The equation of state of the t–J model on the diamond chain

Spin-½ electrons move on an infinite one-dimensional lattice with sites A, B and C in each cell, and the operators c are projected so that no site is doubly occupied. Each cell's bonds, with the far end's cell offset in brackets, are A–B, A–C, B–A(1), C–A(1). Coordination numbers are 4 for A, and 2 for B and C.

  H = Σ_bonds [−t T_ij + J(S_i·S_j − (1/4) n_i n_j)],

with T_ij = Σ_σ (c†_iσ c_jσ + h.c.), n_i = n_i↑ + n_i↓ and S_i the spin at i. Here t = 1 and J = 1. Let e(n) be the ground-state energy per site at n electrons per site. What do bounds on it prove about the chemical potential, the charge gap at n = 1/3 and phase separation?

Bounds are rounded outwards (lower ones down, upper ones up), the lines' intercepts down and trial values Φ up. Percentages come from the printed numbers.

Lower bounds come from Anderson's argument. In a symmetry-averaged state equivalent terms have equal means, so one cell of H − μ Σ n_i has the same mean as any cluster operator h with the same total coefficient for each type of term. That mean is at least the lowest level of h over all particle numbers. The equivalent sites are B ~ C. The coefficients are optimized on the sites A0 B0 C0 A1 B1, and then on A0 B0 C0 A1 B1 C1 A2 B2 C2 A3, there with T_ij and S_i·S_j allowed on further pairs, in 3 s a point. Sites are named by position, so B1 is site B of cell 1. Upper bounds are from matrix-product states of bond dimension up to 56. The gap between the two is given relative to the energy that the upper bound gains over uncorrelated sites, filled at random.

At n = 1/3, with sites numbered from 1 as listed, the coefficients on five sites, at μ = −2.04, round to
  h = −1.54(T_12 + T_13)/2 − 1.77(T_24 + T_34)/2 − 0.69 T_45 + 1.63(S_1·S_2 + S_1·S_3)/2 + 1.5(S_2·S_4 + S_3·S_4)/2 + 0.87 S_4·S_5 − 0.43(n_1 n_2 + n_1 n_3)/2 − 0.27(n_2 n_4 + n_3 n_4)/2 − 0.3 n_4 n_5 + 0.84 n_1 + 1.2 n_4 + 3.3(n_2 + n_3)/2 + 0.78 n_5.
With 0, 1, 2, … electrons the lowest levels are about 0.00, −0.470, −0.471, 0.22, 1.70, 3.35. The proved minimum gives e ≥ [−0.4715 − 2.04]/3 ≥ −0.8372. A separate certificate, not shown, has less rounded coefficients, and its own minimum over all particle numbers gives −0.8371.

The table's other lower bounds, including all those on 10 sites, come from separate certificates that are not shown. Unless stated otherwise, what follows uses the better lower bound in each row. Each certificate holds at every density, as a line of slope μ below e(n).
n | lower bound, 5 sites | lower bound, 10 sites | upper bound | uncorrelated sites | gap | the better bound's line
1/9 | −0.3144 | −0.3105 | −0.3037 | −0.0041 | 2.3% | −0.0244 − 2.575n
1/6 | −0.4715 | −0.4518 | −0.4397 | −0.0093 | 2.8% | −0.0335 − 2.51n
1/3 | −0.8371 | −0.7707 | −0.7507 | −0.0370 | 2.8% | −0.2874 − 1.45n
4/9 | −0.9802 | −0.8857 | −0.8611 | −0.0658 | 3.1% | −0.6004 − 0.642n
1/2 | −1.0041 | −0.9128 | −0.8906 | −0.0833 | 2.7% | −0.7328 − 0.36n
2/3 | −1.0014 | −0.9194 | −0.9060 | −0.1481 | 1.8% | −1.0901 + 0.256n
7/9 | −0.9676 | −0.8902 | −0.8683 | −0.2016 | 3.3% | −1.0964 + 0.265n
5/6 | −0.9500 | −0.8755 | −0.8586 | −0.2315 | 2.7% | −1.0972 + 0.266n
8/9 | −0.9318 | −0.8606 | −0.8501 | −0.2634 | 1.8% | −1.0989 + 0.268n
Exactly, e(0) = 0.

Since e is convex, its slopes on either side of n lie between those of any chords to a lower and a higher density. The best chords give:
  n = 1/9: μ ≥ (−0.3105 − 0)/(1/9) ≥ −2.80 and μ ≤ (−0.4397 + 0.3105)/(1/18) ≤ −2.32
  n = 1/6: μ ≥ (−0.4518 + 0.3037)/(1/18) ≥ −2.67 and μ ≤ (−0.7507 + 0.4518)/(1/6) ≤ −1.79
  n = 1/3: μ ≥ (−0.7707 + 0.4397)/(1/6) ≥ −1.99 and μ ≤ (−0.8611 + 0.7707)/(1/9) ≤ −0.81
  n = 4/9: μ ≥ (−0.8857 + 0.7507)/(1/9) ≥ −1.22 and μ ≤ (−0.9060 + 0.8857)/(2/9) ≤ −0.09
  n = 1/2: μ ≥ (−0.9128 + 0.8611)/(1/18) ≥ −0.94 and μ ≤ (−0.9060 + 0.9128)/(1/6) ≤ 0.05
  n = 2/3: μ ≥ (−0.9194 + 0.8906)/(1/6) ≥ −0.18 and μ ≤ (−0.8501 + 0.9194)/(2/9) ≤ 0.32
  n = 7/9: μ ≥ (−0.8902 + 0.9060)/(1/9) ≥ 0.14 and μ ≤ (−0.8501 + 0.8902)/(1/9) ≤ 0.37
  n = 5/6: μ ≥ (−0.8755 + 0.9060)/(1/6) ≥ 0.18 and μ ≤ (−0.8501 + 0.8755)/(1/18) ≤ 0.46
  n = 8/9: μ ≥ (−0.8606 + 0.9060)/(2/9) ≥ 0.20
The charge gap at n = 1/3, the jump of the slope, is at most −0.81 + 1.99 = 1.18. Chords cannot show that it is positive.

If two densities coexist, e is linear between them. That rules out these pairs, and any that enclose them:
  0 and 1/6: mixed with weights 1/3 and 2/3, they have energy at least −0.3012, but e(1/9) ≤ −0.3037;
  1/9 and 1/3: mixed with weights 3/4 and 1/4, they have energy at least −0.4256, but e(1/6) ≤ −0.4397;
  1/6 and 4/9: mixed with weights 2/5 and 3/5, they have energy at least −0.7122, but e(1/3) ≤ −0.7507;
  1/3 and 2/3: mixed with weights 1/2 and 1/2, they have energy at least −0.8451, but e(1/2) ≤ −0.8906;
  1/2 and 7/9: mixed with weights 2/5 and 3/5, they have energy at least −0.8993, but e(2/3) ≤ −0.9060.

At a given μ the density minimizes e − μn. A line a + sn and a trial value Φ of e − μn then require a + (s − μ)n ≤ Φ.
  At μ = −2 the state with n = 1/6 reaches −0.1063, so n ≥ (−0.1063 + 0.0335)/(−2.51 + 2) ≥ 0.14 and n ≤ (−0.1063 + 0.2874)/(−1.45 + 2) ≤ 0.33.
  At μ = −1.4 the state with n = 1/3 reaches −0.2840, so n ≥ (−0.2840 + 0.0335)/(−2.51 + 1.4) ≥ 0.22 and n ≤ (−0.2840 + 0.6004)/(−0.642 + 1.4) ≤ 0.42.
  At μ = −0.9 the state with n = 4/9 reaches −0.4611, so n ≥ (−0.4611 + 0.2874)/(−1.45 + 0.9) ≥ 0.31 and n ≤ (−0.4611 + 0.7328)/(−0.36 + 0.9) ≤ 0.51.
  At μ = −0.3 the state with n = 1/2 reaches −0.7406, so n ≥ (−0.7406 + 0.6004)/(−0.642 + 0.3) ≥ 0.40 and n ≤ (−0.7406 + 1.0901)/(0.256 + 0.3) ≤ 0.63.